How strongly is ¹²⁷I⁻–⁸⁴Kr bound?

Let ρ = r/(4.3 Å) > 0 be the scaled separation in ¹²⁷I⁻–⁸⁴Kr, and u = 1/ρ. At rotational quantum number J, in cm⁻¹,

H = −B d²/dρ² + BJ(J + 1)u² + V, B = 0.01805, V = −489u⁴ + 476u⁶ − 2875u⁸ + 3734u¹⁰ − 1521u¹² + 206u¹⁴.

B belongs to the reduced mass 50.51 daltons. V was fitted to counterpoise-corrected CCSD(T) energies in a diffuse triple-zeta basis from 3.7 to 8.8 Å (rms error 0.2% of the depth), so its coefficients are not the true long-range constants. The rounded numbers define H, whose continuum starts at 0.

Bound the lowest energy E at J = 0, and find the highest J at which H has a negative eigenvalue. All claims are about this model, not about experiment.

Bounds, including the tabulated min U and any figure marked "at least" or "at most", are rounded outwards (lower ones down, upper ones up). The percentages below come from the printed numbers.

V is lowest at u = 1.0061 (r = 4.274 Å), so E ≥ −469.40. The harmonic quantum there is 28.20. For any W(u), H = B(−d/dρ + W)(d/dρ + W) + U at J = 0, with U = V − 0.01805(W² + u² dW/du), so E ≥ min U. The wall 206u¹⁴ keeps U bounded below only if W has degree at most 7, with a top coefficient of at most 107 in size. With a constant and one power, the bounds and their slack (the distance to the best upper bound below, −455.42326) are:

W | min U | slack/zero-point energy (14.0)
160 − 160u | −467 | 83%
160 − 160u² | −463.6 | 58%
159 − 158u³ | −460.7 | 38%
149 − 146.6u⁴ | −458.6 | 23%
84 − 81u⁵ | −462.0 | 47%
47 − 45u⁶ | −464.4 | 64%
26 − 24u⁷ | −467 | 83%

The best of these has U ≈ −400.728 + 299.547u⁴ + 10.585u⁵ + 476.000u⁶ − 3262.923u⁸ + 3734.000u¹⁰ − 1521.000u¹² + 206.000u¹⁴, with minima −400.73 at u = 0, −458.56 at u = 1 and −435.99 at u = 1.69. Each row below adds the power for which the search found the highest bound (the time is for its last solution alone):

added | W | min U | slack | time
u⁷ | 159.28 − 160u⁴ + 3u⁷ | −458.0 | 18% | 200 ms
u⁵ | 150.594977 + 182.710452u⁴ − 416.114008u⁵ + 84.799412u⁷ | −455.42344 | 0.0013% | 400 ms

From above, ρ^768 exp(−769.2ρ) has ⟨uⁿ⟩ = 1538.4ⁿ(1536 − n)!/1536!. Its kinetic energy is 6.9574 and ⟨V⟩ = −493.9908 + 485.2008 − 2964.7770 + 3905.7519 − 1617.9821 + 223.4423, so E ≤ −455.397. With the same exponential, Ritz's method gives −455.42316 with ρ^767 to ρ^770 and −455.42326 with ρ^765 to ρ^774. The dissociation energy of ¹²⁷I⁻–⁸⁴Kr thus lies in [455.42326, 455.42344] cm⁻¹, at least 97.0% of the well's depth. The harmonic level, min V plus half the quantum or −455.3, is too high by at least 0.12.

Rotation unbinds the pair once 0.01805J(J + 1) + U/u² ≥ 0 everywhere. With W = 0, V/u² ≥ −489.211, which rules out J ≥ 165. With W = 135u − 159u⁴,

U/u² ≈ −331.3980 − 489.0000u² + 786.3663u³ + 476.0000u⁴ − 3331.3221u⁶ + 3734.0000u⁸ − 1521.0000u¹⁰ + 206.0000u¹² ≥ −481.9594,

and 0.01805·163·164 = 482.5126 rules out J ≥ 163. At J = 162, 60 powers of ρ give an energy of at most −2.17. So the last bound rotational level of ¹²⁷I⁻–⁸⁴Kr has J = 162.

Gaps and ratios use the printed bounds unless stated. Intermediate decimals and uncertified values are each rounded from full precision. The final lower bound is that of the W with 4 adjustable terms.